He⁺ in a spherical cavity with a screening cloud: Temple and Lehmann bounds

In atomic units, H = −½∇² − 2/r + 0.375 − (1/512)r² acts in the 3D continuum region r < 8, with ψ = 0 at r = 8. The terms after the first two are the potential of a uniform cloud of charge −2 that fills the ball. Enclose E, the second level with ℓ = 2. Levels are counted within that sector.

Bounds, including intermediate ones, are rounded outwards (lower ones down, upper ones up). Gaps and percentages come from the printed numbers.

If E < ρ ≤ E₃, the third level, then (H − E)(H − ρ) ≥ 0. That gives Temple's E ≥ ⟨H⟩ − variance/(ρ − ⟨H⟩) whenever ⟨H⟩ < ρ. The terms 0.375 − (1/512)r² are at least 0.25. Removing the wall at r = 8 lowers every level, to the Coulomb level n = 2 + 3 = 5, so E₃ ≥ −2²/(2·5²) + 0.25 = 0.1700. A share 0.43 of the kinetic energy holds −2/r above its level n = 3, −(2/9)/0.43. The other 0.57 sees the empty cavity, whose third level exceeds 1.186, so E₃ ≥ 0.57·1.186 − (2/9)/0.43 + 0.25 ≥ 0.4092. The tangent 2/r ≤ (75/32)/r² + 32/75 turns the empty cavity's Bessel order 5/2 into 5/4. That function's third positive zero exceeds 10.54, so E₃ ≥ 10.54²/128 − 32/75 + 0.25 ≥ 0.6912. Rounding down, take ρ = 0.69.

Put r = 8x and write the radial function as r² f(x). On 0 < x < 1,
  Hf = [−x f″ − 6f′ − (32 − 48x + 16x³)f]/(128x).
The measure is x⁶ dx, and f needs f(1) = 0. The first four basis functions are
  f₁ = 1 − x,  Hf₁ = −(13/64)/x + 5/8 − (3/8)x − (1/8)x² + (1/8)x³
  f₂ = x − x²,  Hf₂ = −(3/64)/x − 9/64 + (5/8)x − (3/8)x² − (1/8)x³ + (1/8)x⁴
  f₃ = x² − x³,  Hf₃ = −7/64 − (1/16)x + (5/8)x² − (3/8)x³ − (1/8)x⁴ + (1/8)x⁵
  f₄ = x³ − x⁴,  Hf₄ = −(3/16)x + (1/32)x² + (5/8)x³ − (3/8)x⁴ − (1/8)x⁵ + (1/8)x⁶
i, j | ⟨fᵢ, fⱼ⟩ | ⟨fᵢ, Hfⱼ⟩ | ⟨Hfᵢ, Hfⱼ⟩
1, 1 | 1/252 | 383/443520 | 68659/184504320
1, 2 | 1/360 | 1237/1774080 | 142027/369008640
2, 2 | 1/495 | 6913/11531520 | 15581/36900864
1, 3 | 1/495 | 1873/3294720 | 15901/41000960
2, 3 | 1/660 | 3943/7687680 | 16381/36900864
3, 3 | 1/858 | 239/524160 | 756017/1568286720
1, 4 | 1/660 | 2707/5765760 | 285799/738017280
2, 4 | 1/858 | 141/320320 | 382409/836419584
3, 4 | 1/1092 | 97/240240 | 354681/697016320
4, 4 | 1/1365 | 11989/32672640 | ≈5.47697983e-4

The 2×2 secular equation ε² − 0.830846ε + 0.104813 ≈ 0 has roots 0.15511 and 0.67574 (rounded up), so E ≤ 0.67574. Lehmann's vector, which maximizes the Temple bound, is near
  f = 2f₁ − f₂ = 2 − 3x + x²,
  Hf = −(23/64)/x + 89/64 − (11/8)x + (1/8)x² + (3/8)x³ − (1/8)x⁴,
with ⟨H⟩ = 14583/78208 ≈ 0.18646 and variance 0.01996. Subtracting 0.01996/0.5035 ≈ 0.03964 gives E ≥ 0.1468.
The 3×3 secular equation ε³ − 2.081387ε² + 0.9535259ε − 0.09635134 ≈ 0 has roots 0.14214, 0.45750 and 1.4818 (rounded up), so E ≤ 0.45750. Lehmann's vector is near
  f = 10f₁ − 26f₂ + 15f₃ = 10 − 36x + 41x² − 15x³,
  Hf = −(13/16)/x + 529/64 − (335/16)x + (143/8)x² − (9/8)x³ − (41/8)x⁴ + (15/8)x⁵,
with ⟨H⟩ = 12159/26048 ≈ 0.4668 and variance 0.01644. Subtracting 0.01644/0.2232 ≈ 0.0737 gives E ≥ 0.3931.
The 4×4 secular equation ε⁴ − 4.25788ε³ + 4.76138ε² − 1.71089ε + 0.157158 ≈ 0 has roots 0.13945, 0.43727, 0.94042 and 2.7408 (rounded up), so E ≤ 0.43727. Lehmann's vector is near
  f = 46f₁ − 158f₂ + 167f₃ − 57f₄ = 46 − 204x + 325x² − 224x³ + 57x⁴,
  Hf = −(31/16)/x + 2093/64 − (463/4)x + (4995/32)x² − (291/4)x³ − (77/4)x⁴ + 28x⁵ − (57/8)x⁶,
with ⟨H⟩ ≈ 0.438451 and variance 0.0017915. Subtracting 0.0017915/0.25155 ≈ 0.007122 gives E ≥ 0.43132.

More polynomials close the gap, which is given relative to Δ = E₃ − E ≈ 0.477:
functions | Ritz upper | Temple with Ritz's vector | Lehmann lower | gap/Δ | seconds
2 | 0.68 | −31.98 | 0.15 | 1.1 | 0.002
3 | 0.458 | 0.229 | 0.394 | 0.13 | 0.004
4 | 0.4373 | 0.4186 | 0.4318 | 0.012 | 0.005
5 | 0.43626 | 0.43539 | 0.43593 | 6.9e-4 | 0.006
7 | 0.436224785 | 0.436224768 | 0.436224771 | 2.9e-8 | 0.01

The lower bound that each floor gives, with four functions (the last is min Hψ/ψ for a polynomial with two nodes):
floor | ρ | Lehmann
free atom | 0.17 | no bound
shared kinetic energy | 0.4092 | no bound
inverse-square tangent | 0.6912 | 0.43186
local energy | 0.913 | 0.43573
At ρ = 0.69, raising the lower bound from 0.4318 to 0.436224771 closes 80% of the 4-function gap.

Local-energy bounds on the lowest level at four values of ℓ:
ℓ | lower | upper
0 | −1.62647 | −1.62646
1 | −0.13939 | −0.13938
2 | 0.13909 | 0.13910
3 | 0.30541 | 0.30542
So E lies above the lowest levels of ℓ = 0, 1, 2 and 3.